Casimir bounds for Cr₁₂ as a cuboctahedron

All 12 sites are Cr³⁺ (s = 3/2). H = Σ J Sᵢ·Sⱼ over 24 bonds (model values, cm⁻¹):
J = 20 on the path 1–2–…–12, 1–3, 1–6, 1–7, 2–8, 2–9, 3–5, 4–9, 4–10, 5–11, 6–11, 7–12, 8–12, 10–12
Bound E₀, the lowest of its 1.7×10⁷ energies, by splitting H into solvable pieces.

Bounds are rounded outwards (lower ones down, upper ones up). Gaps, the slack and its shares come from the printed numbers.

If H is a sum of pieces, E₀ is at least the sum of their lowest eigenvalues. S(A) sums the spins on the sites A, so S(A)² = Σ s(s+1) + 2Σ Sᵢ·Sⱼ. Two such spins of sizes a and b, coupled to c (written a ⊗ b → c), have S(A)·S(B) = [c(c+1) − a(a+1) − b(b+1)]/2. Images are under the 48 symmetries generated by (1 2)(4 5)(6 9)(7 8)(10 11), (2 3)(4 9)(5 8)(6 7)(11 12) and (1 6 11 10 9 2)(3 7 5 12 4 8).

Minimizing each bond, E₀ ≥ −24×20×(3/2)×(3/2 + 1) = −1800. That would need S₁·S(2,3,6,7) = −4×3.75 = −15, below its minimum −10.5.

A star is a site with some of its neighbours. A linear program shares the couplings among stars:
  10 S₁·S(2,3,6,7) ≥ −10×(3/2)×(6 + 1) = −105 [12 images]
Pairs in several pieces get their full J: 2×10 = 20 on 1–2 (and pairs equivalent by symmetry). So E₀ ≥ −12×105 = −1260. No weights do better: ⟨Sᵢ·Sⱼ⟩ = −2.625 on 1–2, 1–3, 1–6, 1–7, 2–3, 2–8, 2–9, 3–4, 3–5, 4–5, 4–9, 4–10, 5–6, 5–11, 6–7, 6–11, 7–8, 7–12, 8–9, 8–12, 9–10, 10–11, 10–12, 11–12 obeys all such inequalities at this energy. But it makes S(1,2,3)² = 11.25 + 2×(−3×2.625) = −4.5, below its minimum 0.75.

Adding triangles:
  10 S(1,2,3)² ≥ 10×(1/2)×(3/2) = 7.5 [8 images]
Subtract the squares' s(s+1) terms, 240×3.75 = 900. So E₀ ≥ 8×7.5 − 900 = −840. Bicliques such as S(1,5)·S(3,6) gain nothing.

S(A)², S(B)² and S(A)·S(B) commute, so mixed pieces are solvable too, bonded or not:
  −(150/493) S₁·S(2,5,8,11,12) + (45/493) S(2,5,8,11,12)² is least at 3/2 ⊗ 5/2 → 4: −(150/493)×(15/4) + (45/493)×(35/4) = −675/1972 [48 images]
  −(720/493) S(1,2,3)·S(4,9,10) + (300/493) S(1,2,3)² + (300/493) S(4,9,10)² is least at 9/2 ⊗ 9/2 → 9: −(720/493)×(81/4) + (300/493)×(99/4) + (300/493)×(99/4) = 270/493 [12 images]
  (3520/493) S₁·S(2,3,6,7) + (660/493) S(2,3,6,7)² is least at 3/2 ⊗ 4 → 5/2: (3520/493)×(−15/2) + (660/493)×20 = −13200/493 [12 images]
Pairs in several pieces get their full J: 2×3520/493 + 1320/493 + 3×600/493 + 8×90/493 − 2×150/493 − 720/493 = 20 on 1–2; 1320/493 + 8×90/493 − 4×150/493 − 2×720/493 = 0 on 1–4; 2×1320/493 − 8×150/493 − 2×720/493 = 0 on 1–5; 16×90/493 − 2×720/493 = 0 on 1–10 (and pairs equivalent by symmetry). Subtract the squares' s(s+1) terms, (64080/493)×(15/4) = 240300/493. So E₀ ≥ −48×675/1972 + 12×270/493 − 12×13200/493 − 240300/493 = −403560/493.

Any state's mean energy bounds E₀ from above. A collinear state with 2, 5, 7, 10 down frustrates 1–3, 1–6, 3–4, 4–9, 6–11, 8–9, 8–12, 11–12 and gives −16×45 + 8×45 = −360. In a coupled state Sᵢ acts as gᵢS(A) (projection theorem), with g = 1 at first. Joining A to B adds the energy K times the product S(A)·S(B), where K = Σ J gᵢgⱼ over the bonds between them:
  Align S(1,8) to 3: g = 1/2.
  Align S(2,7) to 3: g = 1/2.
  Align S(3,6,9,12) to 6: g = 1/4.
  Align S(4,11) to 3: g = 1/2.
  Align S(5,10) to 3: g = 1/2.
  S(4,11) with S(5,10), 3 ⊗ 3 → 3: product (12 − 12 − 12)/2 = −6, K = 4×20×(1/2)×(1/2) = 20, energy −120; g scales by 1/2 and 1/2.
  S(1,8) with S(2,7), 3 ⊗ 3 → 3: product (12 − 12 − 12)/2 = −6, K = 4×20×(1/2)×(1/2) = 20, energy −120; g scales by 1/2 and 1/2.
  S(1,2,7,8) with S(4,5,10,11), 3 ⊗ 3 → 6: product (42 − 12 − 12)/2 = 9, K = 0, energy 0; g scales by 1/2 and 1/2.
  S(1,2,4,5,7,8,10,11) with S(3,6,9,12), 6 ⊗ 6 → 0: product (0 − 42 − 42)/2 = −42, K = 16×20×(1/8)×(1/4) = 10, energy −420.
So E₀ ≤ −2×120 − 420 = −660, with S = 0.

method | certified E₀ | relative gap to −701.75
24 bonds | ≥ −1800.00 | 157%
+ 132 stars | ≥ −1260.00 | 80%
+ 8 triangles | ≥ −840.00 | 20%
+ 6 bicliques | ≥ −840.00 | 20%
72 pieces as above | ≥ −818.59 | 17%
SDP, ⟨O†O⟩ ≥ 0 for O linear in the spins (4 moments, <0.1 s) | ≥ −900.01 | 28%
SDP, O quadratic (73 moments, 0.1 s) | ≥ −756.46 | 7.8%
collinear | ≤ −360.00 | 49%
coupled | ≤ −660.00 | 5.9%
matrix-product state (80 multiplets kept, S = 0, 2 s) | ≤ −701.75 | 0

Uncertified ⟨Sᵢ·Sⱼ⟩, averaged over images, in the matrix-product state (coupled state in brackets): −1.46 (−1.38) on 1–2. The last split's slack, −701.75 + 818.59 = 116.84, divides among its pieces by how far their means in that state (from unrounded correlations) exceed their minima:
piece | mean | minimum | share with images
−(720/493) S(1,2,3)·S(4,9,10) + (300/493) S(1,2,3)² + (300/493) S(4,9,10)² | 4.22 | 270/493 | 38%
−(150/493) S₁·S(2,5,8,11,12) + (45/493) S(2,5,8,11,12)² | 0.43 | −675/1972 | 32%
(3520/493) S₁·S(2,3,6,7) + (660/493) S(2,3,6,7)² | −23.8 | −13200/493 | 31%
Rounding makes the shares total 101%.